Certified bond orders and spin densities of an eight-site piece of the square lattice in the Hubbard model

The sites, with one orbital each, lie on a square grid:

 1   2   3
     4   5   6
         7   8

The nine nearest-neighbour bonds are 1–2–3, 4–5–6, 7–8, 2–4, 3–5, 5–7 and 6–8. The Hamiltonian is H = −t Σ hᵢⱼ + U Σ nᵢ↑nᵢ↓, where hᵢⱼ = Σσ (c†ᵢσ cⱼσ + h.c.) hops along a bond. Here t = 1 and U = 6, so energies are in units of t.

Consider the lowest state of this finite lattice model with seven electrons and total spin S = Sᶻ = 1/2, or the equal mixture if there are several. We bound its expectation values of 12 local operators X, such as h₁₂, Sᶻ₃, n₁↑n₁↓ and S₁·S₂. A bond's order is ⟨hᵢⱼ⟩/2.

Bounds are rounded outwards (lower ones down, upper ones up, after a tiny safety margin that can shift even round values). Ratios and percentages come from the printed numbers.

The one-electron levels are ±2.490, ±1.595, ±0.503 and 0 (twice), so seven free electrons leave an open shell, with one in the two orbitals at 0. A Lanczos vector of spin 1/2 over 3920 determinants shows that the lowest doublet has ⟨H⟩ ≤ −4.6509, against −3.8007 for the best determinant found, a correlation energy of 0.8502. So that doublet's ⟨X⟩ lies between the least and greatest values over all moments that obey its ceiling on ⟨H⟩, make ⟨A†B⟩ a positive semidefinite matrix, and have ⟨A†Z⟩ = 0 for Z = Σnᵢ − 7 and the total Sᶻ − 1/2 and S⁺. They are also invariant under the four permutations of the sites that preserve H. A and B run over 1, cᵢσ, nᵢ, nᵢ↑nᵢ↓, cᵢ↑cᵢ↓ and the spins Sᵢ and the families below, together with adjoints, spin-rotated images and i ↔ j.

level | added | moments | ⟨H⟩ ≥ | room under the ceiling | room/correlation energy | seconds for all X
1 | nᵢ↓cᵢ↑ on the 8 sites | 331 | −6.1125 | 1.4616 | 172% | 1.8
2 | Sᶻᵢcⱼ↑ + S⁻ᵢcⱼ↓ on the 9 bonds | 651 | −5.3380 | 0.6871 | 81% | 6.6
3 | Sᶻᵢcₖ↑ + S⁻ᵢcₖ↓ on the 10 pairs i, k two bonds apart; nᵢcⱼ↑ on the 9 bonds; Sᵢ×Sⱼ on the 9 bonds | 1786 | −5.0019 | 0.3510 | 41% | 95
4 | stationarity conditions, ⟨[H, A†B]⟩ = 0, true of any eigenstate, for A and B of the form cᵢ↑ or nᵢ↓cᵢ↑ | 1871 | −4.9983 | 0.3474 | 41% | 110

Each end of each interval on ⟨X⟩ has its own verified certificate.

X | level 1 | level 2 | level 3 | level 4 | symmetry-averaged trial state
h₁₂ | [−0.72, 1.90] | [−0.23, 1.70] | [0.173, 1.544] | [0.232, 1.246] | 0.976
h₂₃ | [−0.24, 1.38] | [0.09, 1.23] | [0.232, 1.076] | [0.274, 1.028] | 0.676
h₃₅ | [−0.27, 1.35] | [0.09, 1.19] | [0.310, 1.060] | [0.346, 1.021] | 0.657
h₅₆ | [−0.29, 1.33] | [0.05, 1.17] | [0.249, 1.031] | [0.289, 0.974] | 0.686
h₆₈ | [−0.17, 1.41] | [0.15, 1.29] | [0.296, 1.151] | [0.342, 1.118] | 0.718
h₁₂ − h₃₅ | [−1.61, 1.64] | [−1.04, 1.19] | [−0.599, 0.923] | [−0.514, 0.730] | 0.319
Sᶻ₃ | [−0.25, 0.36] | [−0.25, 0.35] | [−0.231, 0.341] | [−0.229, 0.338] | 0.283
Sᶻ₆ | [−0.25, 0.36] | [−0.25, 0.35] | [−0.233, 0.340] | [−0.231, 0.338] | −0.072
n₁↑n₁↓ | [−0.01, 0.36] | [−0.01, 0.22] | [−0.001, 0.150] | [0.000, 0.102] | 0.022
n₂↑n₂↓ | [−0.01, 0.40] | [−0.01, 0.26] | [0.000, 0.191] | [0.007, 0.131] | 0.053
S₁·S₂ | [−0.75, 0.75] | [−0.73, 0.24] | [−0.684, 0.147] | [−0.653, 0.142] | −0.373
S₃·S₅ | [−0.74, 0.74] | [−0.51, 0.20] | [−0.387, 0.117] | [−0.383, 0.112] | −0.073

No level proves that ⟨h₁₂⟩ > ⟨h₃₅⟩ or that the spin density on site 6 is negative, as in the trial state. Subtracting level 4's intervals of h₁₂ and h₃₅ would give [−0.789, 0.900], 1.36 times as wide as bounding the difference itself. Stationarity narrows the intervals by 1% for Sᶻ₆ up to 35% for n₂↑n₂↓.

A worse trial state raises the ceiling. At level 3 the interval for h₃₅ then grows like this:

ceiling raised by | room | interval | width/√room
0 | 0.3510 | [0.310, 1.060] | 1.3
0.4 | 0.7510 | [0.092, 1.201] | 1.3
1 | 1.3510 | [−0.205, 1.323] | 1.3
5 | 5.3510 | [−1.174, 1.415] | 1.1

From the first row to the third, the width goes as the room to the power 0.53, near the ½ expected if the least energy at fixed ⟨X⟩ is quadratic in ⟨X⟩.